Proving Temple's hypothesis for ¹A₁, ³B₂ and ¹B₂ in Be₂Li⁹⁺ (isosceles triangle with apex angle 90°, R = 1.25 bohr)

Two electrons move in the continuum around fixed nuclei: Be(1) and Be(2) are each a distance R from Li, at an angle of 90°, where R = 1.25. In atomic units Ĥ = h₁ + h₂ + 1/r₁₂, with h = −∇²/2 − 4/r_Be(1) − 3/r_Li − 4/r_Be(2). Energies omit the nuclear repulsion, 2·12/1.25 + 16/1.7678 ≈ 28.251. The point group is C2v, with Be(1) at (0, 0.88, −0.24), Li at (0, 0, 0.64) and Be(2) at (0, −0.88, −0.24). In each of the sectors ¹A₁ (totally symmetric), ³B₂ (transforming like y) and ¹B₂, the levels are E₀ ≤ E₁ ≤ …, with each multiplet counted once. How much repulsion must a bound on E₁ keep for Temple's inequality to bound E₀?

Bounds are rounded outwards (lower ones and ρ down, upper ones up). Gaps and widths come from the printed numbers, and the gaps are rounded up.

For a normalized ψ of K symmetrized correlated Gaussians, λ = ⟨Ĥ⟩ is an upper bound and r = (Ĥ − λ)ψ is the residual. If λ < ρ ≤ E₁, then (Ĥ − E₀)(Ĥ − ρ) ≥ 0, which gives Temple's E₀ ≥ λ − ‖r‖²/(ρ − λ). Even with half its kinetic energy, h is certified to stay above −26. So with T the electrons' kinetic energy and any s > 0, Ĥ + c ≥ (T + s)/2 for c = 52 + s/2. Dividing the product by Ĥ + c discounts the residual's short wavelengths, and gives the weighted bound E₀ ≥ λ − μ(ρ + c)/(ρ − λ) for a certified μ ≥ 2⟨r|(T + s)⁻¹|r⟩. Both norms are rounded up far enough to cover the rounding of λ.

The states of h below −4.2 are counted by the eigenvalues above 1 of its Birman–Schwinger kernel. Expanding that in 1518 Sturmians, with a bound on the rest, shows that eigenvalue number 15 is at most 0.973, so there are only 14: 7×a₁ + 4×b₂ + 2×b₁ + a₂. Gaussian orbitals |i⟩ approximate those, and 2×b₁ + 4×a₁ + 3×b₂ + a₂ more, marked °, allow for correlation. Bounds on their residuals prove h ≥ Σ eᵢ|i⟩⟨i| − 4.2(1 − P), where P projects on all 24. These are the main ones used below, with their radius about the centre of charge, their mean inverse distance from each kind of centre (which shows where they sit) and their e:

orbital | √⟨r²⟩ | ⟨1/r_Be(1)⟩ | ⟨1/r_Li⟩ | e
1a₁ | 0.930 | 2.09 | 1.01 | −12.945
1b₂ | 0.981 | 2.31 | 0.82 | −12.650
2a₁ | 0.823 | 1.05 | 2.92 | −10.677
3a₁ | 0.991 | 1.09 | 1.01 | −7.116
2b₂ | 1.2 | 0.94 | 1.13 | −6.345
3b₂ | 1.7 | 0.84 | 0.61 | −5.162
4b₂ | 1.5 | 0.96 | 0.69 | −4.611
6b₂° | 1.6 | 1.11 | 0.74 | −2.537
7b₂° | 1.5 | 1.86 | 0.67 | −1.758

Without repulsion a configuration has its bare energy, the sum of its e. A state with an electron outside P is only known to lie above −12.945 − 4.2 = −17.145, a ceiling on every bound from these orbitals. Bazley's projection restores part of the repulsion: by Cauchy–Schwarz, 1/r₁₂ is at least the operator that is (Q r₁₂ Q)⁻¹ on a set Q of configurations and 0 elsewhere, so that replacement lowers every level. A bound is set either by an eigenvalue of the matrix inside Q or by something left outside. Q starts from the lowest two configurations. Each later step adds the lowest one outside if that holds the bound down, and otherwise the one that gains most at that step. The first few give a certificate: with their bare energies D on a diagonal and a rounded matrix M ≥ Q r₁₂ Q, completing squares in D + M⁻¹ − x leaves as many negative ones as there are eigenvalues below x. That is done with the exact M⁻¹ and shown rounded, without terms under 0.0005, and rounding M and x can leave it a little below the table's row for the same configurations. The conclusions use each table's last row, and not these short certificates. Each table also shows how far below λ the two bounds on E₀ fall with that ρ, rounded up.

¹A₁ has 11·12/2 (a₁⊗a₁) + 7·8/2 (b₂⊗b₂) + 4·5/2 (b₁⊗b₁) + 2·3/2 (a₂⊗a₂) = 107 configurations. With K = 256 (40 s), λ = −25.027104, ‖r‖² = 1.07, s = 10, c = 57 and μ = 8.02×10⁻⁶.

added to Q | its bare energy | ρ set by | ρ | ρ − λ | Temple gap | weighted gap
nothing |  | (1b₂)² | −25.300 | −0.272896 | no bound | no bound
(1a₁)² | −12.945 − 12.945 = −25.890 | Q's matrix | −25.014 | 0.013104 | 81.7 | 0.019577
(1b₂)² | −12.650 − 12.650 = −25.300 | Q's matrix | −23.858 | 1.169104 | 0.916 | 0.000228
(2a₁)² | −10.677 − 10.677 = −21.354 | Q's matrix | −23.838 | 1.189104 | 0.900 | 0.000224
1b₂ 3b₂ | −12.650 − 5.162 = −17.812 | Q's matrix | −23.823 | 1.204104 | 0.889 | 0.000221
1a₁ 2a₁ | −12.945 − 10.677 = −23.622 | Q's matrix | −23.810 | 1.217104 | 0.880 | 0.000219
1a₁ 3a₁ | −12.945 − 7.116 = −20.061 | Q's matrix | −23.799 | 1.228104 | 0.872 | 0.000217
all 107 |  | Q's matrix | −23.648 | 1.379104 | 0.776 | 0.000194

In this order it takes one configuration to lift ρ above λ. For the first three, with x = −23.844:

rows of M | rows of M⁻¹, to four decimals | diagonal of D + M⁻¹ − x
1.142  −0.550  −0.072 | 1.1510  0.5529  0.1431 | −0.8950
−0.550  1.162  −0.066 | 0.5529  1.1301  0.1372 | −0.3259
−0.072  −0.066  0.834 | 0.1431  0.1372  1.2223 | 3.7123

The quadratic form is about 3.712(v₃ + 0.039v₁ + 0.037v₂)² − 0.901(v₁ − 0.608v₂)² + 0.0020v₂². Outside Q nothing is below 1a₁ 2a₁ at −23.622, so E₁ ≥ −23.844, against the table's −23.838.

³B₂ has 11·7 (a₁⊗b₂) + 4·2 (b₁⊗a₂) = 85 configurations. With K = 256 (40 s), λ = −24.9648709, ‖r‖² = 1.09, s = 10, c = 57 and μ = 2.66×10⁻⁶.

added to Q | its bare energy | ρ set by | ρ | ρ − λ | Temple gap | weighted gap
nothing |  | 1b₂ 2a₁ | −23.327 | 1.6378709 | 0.666 | 0.0000547
1a₁ 1b₂ | −12.945 − 12.650 = −25.595 | 1b₂ 2a₁ | −23.327 | 1.6378709 | 0.666 | 0.0000547
1b₂ 2a₁ | −12.650 − 10.677 = −23.327 | Q's matrix | −22.578 | 2.3868709 | 0.457 | 0.0000384
2a₁ 2b₂ | −10.677 − 6.345 = −17.022 | Q's matrix | −22.568 | 2.3968709 | 0.455 | 0.0000383
2a₁ 3b₂ | −10.677 − 5.162 = −15.839 | Q's matrix | −22.561 | 2.4038709 | 0.454 | 0.0000382
1a₁ 2b₂ | −12.945 − 6.345 = −19.290 | Q's matrix | −22.556 | 2.4088709 | 0.453 | 0.0000381
2a₁ 6b₂° | −10.677 − 2.537 = −13.214 | Q's matrix | −22.552 | 2.4128709 | 0.452 | 0.0000380
all 85 |  | Q's matrix | −22.524 | 2.4408709 | 0.447 | 0.0000376

Dropping the repulsion already gives ρ > λ. For the first three, with x = −22.569:

rows of M | rows of M⁻¹, to four decimals | diagonal of D + M⁻¹ − x
1.706  −0.168  −0.037 | 0.5943  0.0766  0.0261 | −2.4317
−0.168  1.355  −0.151 | 0.0766  0.7577  0.0912 | −0.0003
−0.037  −0.151  1.285 | 0.0261  0.0912  0.7897 | 6.3367

The quadratic form is about 6.337(v₃ + 0.004v₁ + 0.014v₂)² − 2.432(v₁ − 0.031v₂)² + 0.0007v₂². Outside Q nothing is below 1b₂ 3a₁ at −19.766, so E₁ ≥ −22.569, against the table's −22.568.

¹B₂ has 11·7 (a₁⊗b₂) + 4·2 (b₁⊗a₂) = 85 configurations. With K = 256 (34 s), λ = −23.547697, ‖r‖² = 1.36, s = 10, c = 57 and μ = 1.11×10⁻⁵.

added to Q | its bare energy | ρ set by | ρ | ρ − λ | Temple gap | weighted gap
nothing |  | 1b₂ 2a₁ | −23.327 | 0.220697 | 6.17 | 0.001694
1a₁ 1b₂ | −12.945 − 12.650 = −25.595 | 1b₂ 2a₁ | −23.327 | 0.220697 | 6.17 | 0.001694
1b₂ 2a₁ | −12.650 − 10.677 = −23.327 | Q's matrix | −22.397 | 1.150697 | 1.19 | 0.000334
1a₁ 2b₂ | −12.945 − 6.345 = −19.290 | Q's matrix | −22.372 | 1.175697 | 1.16 | 0.000327
1b₂ 3a₁ | −12.650 − 7.116 = −19.766 | Q's matrix | −22.359 | 1.188697 | 1.15 | 0.000324
1a₁ 4b₂ | −12.945 − 4.611 = −17.556 | Q's matrix | −22.349 | 1.198697 | 1.14 | 0.000321
1a₁ 7b₂° | −12.945 − 1.758 = −14.703 | Q's matrix | −22.342 | 1.205697 | 1.13 | 0.000320
all 85 |  | Q's matrix | −22.251 | 1.296697 | 1.05 | 0.000298

Dropping the repulsion already gives ρ > λ. For the first three, with x = −22.374:

rows of M | rows of M⁻¹, to four decimals | diagonal of D + M⁻¹ − x
0.606  −0.207  −0.012 | 1.7568  0.3085  0.0626 | −1.4642
−0.207  1.223  −0.218 | 0.3085  0.8950  0.1408 | −0.0580
−0.012  −0.218  1.412 | 0.0626  0.1408  0.7305 | 3.8145

The quadratic form is about 3.814(v₃ + 0.016v₁ + 0.037v₂)² − 1.465(v₁ − 0.209v₂)² + 0.0008v₂². Outside Q nothing is below 1b₂ 3a₁ at −19.766, so E₁ ≥ −22.374, against the table's −22.372.

Below, E₀ is enclosed by λ and the smallest gap. Separate Ritz calculations bound E₁ from above. The width of E₀'s enclosure is given relative to the ionization energy (the ion's ground energy, from a separate trial function, less this level's upper bound: −12.938 + 25.027 = 12.089 for ¹A₁, −12.938 + 24.964 = 12.026 for ³B₂, −12.938 + 23.547 = 10.609 for ¹B₂).

sector | leading configurations of E₀ → E₁ (uncertified) | E₀ | width | E₁ | E₁ − E₀
¹A₁ | (1a₁)² (69%) → (1b₂)² (56%) | [−25.027298, −25.027104] | 0.0016% | [−23.648, −23.478] | [1.379, 1.550]
³B₂ | 1a₁ 1b₂ (over 99%) → 1b₂ 2a₁ (over 99%) | [−24.9649085, −24.9648709] | 0.00031% | [−22.524, −22.496] | [2.440, 2.469]
¹B₂ | 1a₁ 1b₂ (86%) → 1b₂ 2a₁ (86%) | [−23.547995, −23.547697] | 0.0028% | [−22.251, −22.109] | [1.296, 1.439]

The lowest triplet is ³B₂, as the same methods give ³A₁ ≥ −22.794, ³B₁ ≥ −19.123 and ³A₂ ≥ −18.837.